O(3) quantum rotors on the chain

Each site of the infinite chain has a unit vector n with 3 components, whose squared angular momentum L² has levels l(l + 1). A site has 2 neighbours.
H = ½ Σ L_i² − Σ_⟨ij⟩ n_i·n_j.
Bound the ground-state energy per site, e.

Bounds are rounded outwards (lower ones down, upper ones up). Gaps come from the printed bounds.

Write the coupling as −n·γn, where the matrix γ has 1/2 on bonds. Then −1 ≤ γ ≤ 1, and dropping L² gives e ≥ −1. Next give each bond the share |γ_ij| of its ends' kinetic energy. Its ground state is rotation invariant, and there it is |γ_ij| times the pendulum L² − 2 cos θ, with cos θ = n_i·n_j, which is tridiagonal on the zonal harmonics C_l, since cos θ C_l = ((l + 1)C_(l+1) + l C_(l−1))/(2l + 1). Its off-diagonal entries are negative, so putting any positive numbers in place of the C_l bounds it by the least ratio of a row's value to its C_l. Successive ratios C_l/C_(l−1) = 0.279, 0.124, 0.0751, 1, 1, … give at least −0.558. The shares add up to ½ per site, so e ≥ −0.279.

Completing a square gives L_i² ≥ div F_i − F_i² for any tangent field F_i. For a matrix B = b(γ), let F_i be the part of (Bn)_i tangent to the sphere, and s = n_i·(Bn)_i. Then L_i² ≥ 2(B_ii − s) + s² − (Bn)_i², and s² − 2s ≥ −1. What is left of H is a quadratic form in unit vectors, which its extreme eigenvalue bounds, so
e ≥ tr b − 1/2 − ½ max(b² + 2γ),
with the trace taken per site and the maximum over −1 ≤ γ ≤ 1. Closed walks give tr γ² = 2/2² = 1/2, tr γ⁴ = 6/2⁴ and tr γ⁶ = 20/2⁶, while tr γ = tr γ³ = tr γ⁵ = 0.
b = 1.381 − 0.724γ has tr b = 1.381 and b² + 2γ = 1.907161 + 0.000312γ + 0.524176γ² ≤ 2.4317, so e ≥ −0.335.
b = 1.483 − 0.755γ − 0.203γ² has tr b = 1.3815 and b² + 2γ = 2.199289 − 0.23933γ − 0.032073γ² + 0.30653γ³ + 0.041209γ⁴ ≤ 2.2757, so e ≥ −0.257.
b = 1.487 − 0.672γ − 0.231γ² − 0.124γ³ has tr b = 1.3715 and b² + 2γ = 2.211169 + 0.001472γ − 0.23541γ² − 0.058312γ³ + 0.220017γ⁴ + 0.057288γ⁵ + 0.015376γ⁶ ≤ 2.2116, so e ≥ −0.235.
The spherical model's b = √(2.115 − 2γ) has tr b ≥ 1.3400 by Gauss quadrature, so e ≥ −0.218.

From above, independent rotors with |ψ|² = exp(κ cos θ) have ⟨cos θ⟩ = m(κ) = coth κ − 1/κ and energy ¼κm − m². At κ = 1.5, m = 0.4381 and e ≤ −0.027. Let h = 2γn. The Jastrow state |ψ|² = exp(½β Σ n·h) has, by parts, the energy (¼β − ½)⟨n·h⟩. Take β = 0.94. Its bonds are independent, so ⟨n·h⟩ = 2m(0.94) ≥ 0.5926, and e ≤ −0.157.

The table collects the lower bounds, by the degree of b. Gaps to −0.157 are relative to the best trial state's |e|, 0.157.
method | e ≥ | gap | seconds
single bonds | −0.279 | 78% | –
degree 1 | −0.335 | 113% | 0.007
degree 2 | −0.257 | 64% | 0.02
degree 3 | −0.235 | 50% | 0.008
degree 5 | −0.222 | 41% | 0.01
degree 8 | −0.219 | 39% | 0.04
square root | −0.218 | 39% | 0.1
So −0.218 ≤ e ≤ −0.157. Second-order perturbation theory gives −(1)/6 ≈ −0.167, which isn't excluded. Spin waves give −1 + 1.273 ≈ 0.27, above a trial state.

With N components, the coupling scaled as N(N − 1), and the better lower bound's gap relative to the size of the upper bound:
N | factor | e ≥ (bonds) | e ≥ (square root) | e ≤ | state | gap
2 | 1/3 | −0.096 | −0.090 | −0.052 | Jastrow | 73%
5 | 10/3 | −0.908 | −0.626 | −0.518 | Jastrow | 21%
9 | 12 | −3.204 | −2.062 | −1.851 | Jastrow | 11%
16 | 40 | −10.56 | −6.57 | −6.13 | Jastrow | 7.2%
32 | 496/3 | −43.34 | −26.38 | −25.29 | Jastrow | 4.3%